Width of the second band of the optical superlattice 3 cos 6x − 2 cos 8x

An atom on the infinite line has H = −d²/dx² + V with V = 3 cos 6x − 2 cos 8x, of period π, in recoil units. Bound the width of band 2, counting the lowest as 1.

Bounds are rounded outwards (lower ones down, upper ones up). Percentages, and bounds on the width for this V, come from the printed numbers.

V is even, so by Floquet theory gap n lies between the levels aₙ and bₙ that grow out of cos nx and sin nx. Band 2 runs from max(a₁, b₁) to min(a₂, b₂), and bounding all four as below shows that these are a₁ and a₂. Adding the amplitudes gives V ≥ v = −5.

a₁ is the lowest level among cos x, cos 3x, cos 5x, …, where
V cos x = 1.5 cos 5x + 0.5 cos 7x − cos 9x
V cos 3x = 1.5 cos 3x − cos 5x + 1.5 cos 9x − cos 11x
V cos 5x = 1.5 cos x − cos 3x + 1.5 cos 11x − cos 13x
Twice the mean of f(H − E)g, for f and g up to cos 5x, is the matrix

  [1 − E, 0, 1.5]
  [0, 10.5 − E, −1]
  [1.5, −1, 25 − E]

At E = 0.91 its pivots in Gaussian elimination (exact in sign) are 0.0900, 9.59 and −1.01. As one is negative, min–max gives a₁ < 0.91. On the omitted waves H − E ≥ q² + v − E, where q ≥ 7 is the wave number. So the Schur complement is at least the matrix minus Σ uuᵀ/(q² + v − E), with u each wave's column of couplings. For the lower bound take E = 0.88:

omitted | u | denominator
cos 7x | (0.5, 0, 0) | 49 − 5 − 0.88 = 43.12
cos 9x | (−1, 1.5, 0) | 81 − 5 − 0.88 = 75.12
cos 11x | (0, −1, 1.5) | 121 − 5 − 0.88 = 115.12
cos 13x | (0, 0, −1) | 169 − 5 − 0.88 = 163.12

The entries that change are
(1, 1): 0.12 − 0.25/43.12 − 1/75.12 ≈ 0.1009
(1, 2): 0 + 1.5/75.12 ≈ 0.0200
(2, 2): 9.62 − 2.25/75.12 − 1/115.12 ≈ 9.5814
(2, 3): −1 + 1.5/115.12 ≈ −0.9870
(3, 3): 24.12 − 2.25/115.12 − 1/163.12 ≈ 24.0943

The pivots become 0.101, 9.58 and 1.62. As none is negative, a₁ ≥ 0.88.

a₂ is the second level among 1, cos 2x, cos 4x, …, where
V × 1 = 3 cos 6x − 2 cos 8x
V cos 2x = 1.5 cos 4x − cos 6x + 1.5 cos 8x − cos 10x
V cos 4x = 1.5 cos 2x − cos 4x + 1.5 cos 10x − cos 12x
Up to cos 4x the matrix is

  [−2E, 0, 0]
  [0, 4 − E, 1.5]
  [0, 1.5, 15 − E]

At E = 3.8 its pivots are −7.60, 0.200 and −0.0500. As two are negative, a₂ < 3.8. For the lower bound take E = 3.71:

omitted | u | denominator
cos 6x | (3, −1, 0) | 36 − 5 − 3.71 = 27.29
cos 8x | (−2, 1.5, 0) | 64 − 5 − 3.71 = 55.29
cos 10x | (0, −1, 1.5) | 100 − 5 − 3.71 = 91.29
cos 12x | (0, 0, −1) | 144 − 5 − 3.71 = 135.29

The entries that change are
(1, 1): −7.42 − 9/27.29 − 4/55.29 ≈ −7.822137
(1, 2): 0 + 3/27.29 + 3/55.29 ≈ 0.164190
(2, 2): 0.29 − 1/27.29 − 2.25/55.29 − 1/91.29 ≈ 0.201708
(2, 3): 1.5 + 1.5/91.29 ≈ 1.516431
(3, 3): 11.29 − 2.25/91.29 − 1/135.29 ≈ 11.257962

The pivots become −7.82, 0.205 and 0.0490. As only one is negative, a₂ ≥ 3.71.

So 2.8 ≤ a₂ − a₁ ≤ 2.92. With other numbers of waves in each sector:

waves | a₁ | a₂ | uncertainty/width | time
2 | [0.86, 1.01] | [3.61, 4.01] | 19% | 3 ms
3 | [0.886, 0.907] | [3.710, 3.800] | 3.9% | 2 ms
4 | [0.887, 0.902] | [3.715, 3.770] | 2.5% | 2 ms
5 | [0.888237, 0.888319] | [3.718, 3.735] | 0.60% | 2 ms
6 | [0.888240, 0.888259] | [3.71960, 3.71988] | 0.011% | 2 ms
7 | [0.8882409, 0.8882454] | [3.719617, 3.719649] | 0.0013% | 2 ms
8 | [0.88824104, 0.88824152] | [3.7196184, 3.7196265] | 0.00030% | 2 ms

The width therefore lies in [2.83137688, 2.83138546], about 94% of the free value 4 − 1.

A band's Wannier function is centred on x = 0 if its two edges have the same parity, and on π/2 otherwise (Kohn, Zak). Certified with up to 24 waves, and rounded outwards:

band | bottom | top | centre
1 | a₀ ≥ −0.158 | b₁ ≤ 0.764 | π/2
2 | a₁ ≥ 0.888 | a₂ ≤ 3.720 | 0
3 | b₂ ≥ 3.754 | b₃ ≤ 7.404 | 0
4 | a₃ ≥ 10.393 | a₄ ≤ 15.171 | 0

Changing one amplitude:

amplitude of cos 8x | width of band 2
2 | [2.82, 2.83]
0 | [2.91, 2.92]
−1 | [2.87, 2.88]
−2 | [2.83, 2.84]
−4 | [2.73, 2.74]
−6 | [2.62, 2.63]